The number of promoted electrons in H₂CLi from energy bounds alone

H₂CLi is planar (yz), with C–Li in that order along the twofold axis z. It has C–H = 1.11 Å, C–Li = 1.91 Å and ∠HCLi = 128°. Ĥ is the Coulomb Hamiltonian of 7 electrons (4 more are frozen) in 6 orbitals: 3a₁² 1b₂² 4a₁² 1b₁¹ of Hartree–Fock (ROHF) in cc-pVDZ, and the 2 virtual combinations with the largest summed exchange integrals with them. Its rounded integrals define a finite-basis problem, not the continuum one. Energies are in mEh, with totals counted from E(ROHF) = −46.398 Eh. The spin-averaged Fock levels are 3a₁ −776 (57% on C), 1b₂ −451 (53% on C), 4a₁ −332 (76% on C), 1b₁ −39 (89% on C), 2b₂ 893 (52% on H) and 5a₁ 1020. Percentages are uncertified weights of orbitals on sets of like atoms and, below, of vectors in excitations i → a of the ROHF determinant (only the largest are listed).

ψ is the lowest of 49 ²B₁ states (in C₂v), and A is the number of promoted electrons, the total occupation of the orbitals that ROHF leaves empty. Operators are projected on these states. Enclose ⟨A⟩ in ψ from the concavity of the lowest energy of Ĥ + λA, using a sharp floor under the second level and these trial states, found anew at each λ in fixed orbitals: Ritz vectors in the Hartree–Fock determinant's Krylov spaces. Bounds are rounded outwards. Widths are taken from the printed bounds; other table entries, intermediate steps and diagnostics use unrounded values.

As exceptions, the worked example's bounds on ⟨A⟩, its δ, each λ* and ratios quoted in the text come from the printed numbers. The Ritz bound U is rounded up, and Temple's L down.

The ROHF value is 0. A's spectrum lies between A₋ = 0 and A₊ = 4. With ψ as a trial state, the lowest ²B₁ level of Ĥ + λA obeys E₀(λ) ≤ E₀(0) + λ⟨A⟩. So ⟨A⟩ is enclosed by a Ritz bound U ≥ E₀(0) and Temple's L = E − σ²/(β − E) ≤ E₀(±λ), where E and σ are a trial state's mean energy and spread. β is the second level (at λ = 0, 88% 1b₂ → 2b₂) rounded down, and is proved by an untimed Cholesky factorization after lifting the lowest state. λ is in mEh.

Krylov 4 (4 functions) has U = −27.5290. At λ = 50, L = −26.29958 − 8.8339²/(859 + 26.29958) ≈ −26.3878, so ⟨A⟩ ≥ (−26.3878 + 27.5290)/50 ≈ 0.0228. At λ = −50, L = −28.88153 − 9.1427²/(757 + 28.88153) ≈ −28.9879, so ⟨A⟩ ≤ (−27.5290 + 28.9879)/50 ≈ 0.0292.
λ | E | σ | β | L | ⟨A⟩
−200 | −33.8989 | 9.81 | 603 | −34.0501 | ≤ 0.0327
−100 | −30.3768 | 9.33 | 705 | −30.4952 | ≤ 0.0297
−50 | −28.8815 | 9.14 | 757 | −28.9879 | ≤ 0.0292
−20 | −28.0543 | 9.04 | 787 | −28.1546 | ≤ 0.0313
−10 | −27.7891 | 9.01 | 797 | −27.8876 | ≤ 0.0359
0 | −27.5291 | 8.98 | 808 | −27.6256 | –
10 | −27.2739 | 8.95 | 818 | −27.3687 | ≥ 0.0160
20 | −27.0235 | 8.92 | 828 | −27.1166 | ≥ 0.0206
50 | −26.2996 | 8.83 | 859 | −26.3878 | ≥ 0.0228
100 | −25.1769 | 8.70 | 909 | −25.2579 | ≥ 0.0227
200 | −23.2000 | 8.45 | 1011 | −23.2691 | ≥ 0.0212

Summed over excited states, the uncertified curvature −E₀″(0) is χ = 2×0.114²/1823 (40% 1b₂² → 2b₂²) + 2×0.0697²/2085 (34% 4a₁² → 5a₁²) + 2×0.0869²/2102 (39% 1b₂² → 5a₁²) + 2×0.0754²/2391 (43% 3a₁ 1b₂ → 2b₂ 5a₁) + … ≈ 4.94×10⁻⁵. If the uncertainty δ = U − L(0) = 0.0966 and χ stayed constant, ±λ would give a width of 2δ/λ + χλ, which is least, 0.0062, at λ* = √(0.1932/(4.94×10⁻⁵)) ≈ 63. Of the actual 0.0064, rounding aside, about 39% comes from curvature, 31% from the errors of L and the rest from the error of U. Upper bounds E cannot replace L: doing so at λ = ±2 would claim [0.025711, 0.025809], and miss the true 0.025859.

For each trial space, trying round λ in a range set by λ*, the excitation gap and A's spread, and with the width in units of 0.0259, the distance from ROHF's 0 to the uncertified true 0.0259:
trial | dimension | ms each | δ | λ* | best λ tried | lower | upper | width
ROHF | 1 | <0.1 | 68 | 1700 | 2000, −500 | A₋ | 0.38 | 15
Krylov 2 | 2 | 0.1 | 3.4 | 370 | 500, −200 | 0.013 | 0.058 | 1.7
Krylov 4 | 4 | 0.3 | 0.097 | 63 | ±50 | 0.0228 | 0.0292 | 0.25
Krylov 6 | 6 | 0.4 | 0.0041 | 13 | ±10 | 0.0252 | 0.0266 | 0.054
Krylov 8 | 8 | 0.5 | 5.9×10⁻⁵ | 1.5 | ±2 | 0.02578 | 0.02594 | 0.0062

From Krylov 4 to Krylov 8, δ shrinks 1600-fold and the width 40-fold. The largest changes of occupation from ROHF are 3a₁ −0.008, 1b₂ −0.012, 4a₁ −0.006, 2b₂ +0.014 and 5a₁ +0.012 (uncertified).

Varying C–Li, with new orbitals, Krylov 8 gives:
C–Li | ROHF value | β − U | δ | λ | lower | upper
1.70 Å | 0 | 836 | 6.2×10⁻⁵ | ±2 | 0.02603 | 0.02620
1.91 Å | 0 | 836 | 5.9×10⁻⁵ | ±2 | 0.02578 | 0.02594
2.20 Å | 0 | 833 | 5.7×10⁻⁵ | ±2 | 0.02573 | 0.02590
2.60 Å | 0 | 831 | 5.5×10⁻⁵ | ±2 | 0.02587 | 0.02603
3.10 Å | 0 | 831 | 5.5×10⁻⁵ | ±2 | 0.02602 | 0.02618